A ring of 16 squares around 1/4 of a flux quantum

· A B C · ·
D E F G H ·
I ○ J K L M
N O P · · ·

A flux f = 1/4 threads the hole ○, and the lettered unit squares are field-free, with Neumann walls. Bound the lowest eigenvalue λ₁ of the continuum magnetic Laplacian.

Bounds, including those on the difference between two levels, are rounded outwards (lower ones down, upper ones up). Gaps and that difference come from the printed bounds.

For an upper bound, let ψ have constant modulus, and let its phase change only across the strips from the hole to the outside: I and O of length 1; AE of length 2; JKLM of length 4. They add like resistors, to Σ1/length = 11/4, so λ₁ ≤ (π/2)²/(16×11/4) ≤ 0.0561.

From below, split ψ into its means on the squares and a remainder, which costs at least π². That gives 1/λ₁ ≤ 1/a + 1/π², where a is the lowest level of the squares' graph Laplacian, with the phase π/2 on NO. Less 0.0192, that matrix has these Gaussian pivots:

square | neighbours | diagonal | pivot
A | B E | 1.9808 | 1.981
B | A C F | 2.9808 | 2.476
C | B G | 1.9808 | 1.577
D | E I | 1.9808 | 1.981
E | A D F | 2.9808 | 1.842
F | B E G J | 3.9808 | 2.617
G | C F H K | 3.9808 | 2.647
H | G L | 1.9808 | 1.603
I | D N | 1.9808 | 1.271
J | F K P | 2.9808 | 2.449
K | G J L | 2.9808 | 1.864
L | H K M | 2.9808 | 1.434
M | L | 0.9808 | 0.284
N | I O | 1.9808 | 1.117
O | N P | 1.9808 | 1.086
P | J O | 1.9808 | 0.00025

All 16 are positive, so a > 0.0192 and λ₁ ≥ 0.0191. On Crouzeix–Raviart triangles of diameter h:

h | edges | Liu's bound | linear Ritz | gap/Ritz | time
1 | 108 | 0.0220 | 0.0294 | 25% | 20 ms
1/2 | 408 | 0.0237 | 0.0268 | 12% | 40 ms
1/4 | 1584 | 0.0245 | 0.0258 | 5.0% | 80 ms
1/8 | 6240 | 0.02490 | 0.02538 | 1.9% | 0.3 s

Given Liu's bound on a higher level, Lehmann–Goerisch with quartic elements encloses two.

f | graph bound | given | λ₁ | λ₂ | strips' bound
1/10 | 0.00328 | λ₃ ≥ 0.553 | 0.004319 to 0.004320 | 0.2959 to 0.2961 | π²/1100 ≤ 0.00898
1/5 | 0.0125 | λ₃ ≥ 0.534 | 0.01662 to 0.01663 | 0.2797 to 0.2798 | π²/275 ≤ 0.0359
1/4 | 0.0191 | λ₃ ≥ 0.524 | 0.02513 to 0.02514 | 0.2684 to 0.2685 | π²/176 ≤ 0.0561
3/10 | 0.0263 | λ₃ ≥ 0.515 | 0.03456 to 0.03457 | 0.2559 to 0.2560 | 9π²/1100 ≤ 0.0808
2/5 | 0.0402 | λ₃ ≥ 0.503 | 0.05269 to 0.05270 | 0.2322 to 0.2324 | 4π²/275 ≤ 0.144
9/20 | 0.0449 | λ₃ ≥ 0.501 | 0.05880 to 0.05881 | 0.2245 to 0.2246 | 81π²/4400 ≤ 0.182
1/2 | 0.0466 | λ₃ ≥ 0.5 | 0.06105 to 0.06106 | 0.2216 to 0.2218 | π²/44 ≤ 0.225

At f = 1/2 they avoid crossing by 0.160 to 0.161, and the lower quartic state has these probabilities, in percent and uncertified:

   ·  6.5  7.8  9.0    ·    ·
 2.6  5.1  7.3  9.0 10.4    ·
 0.6    ○  5.9  8.5 10.7 11.9
 0.1  1.1  3.5    ·    ·    ·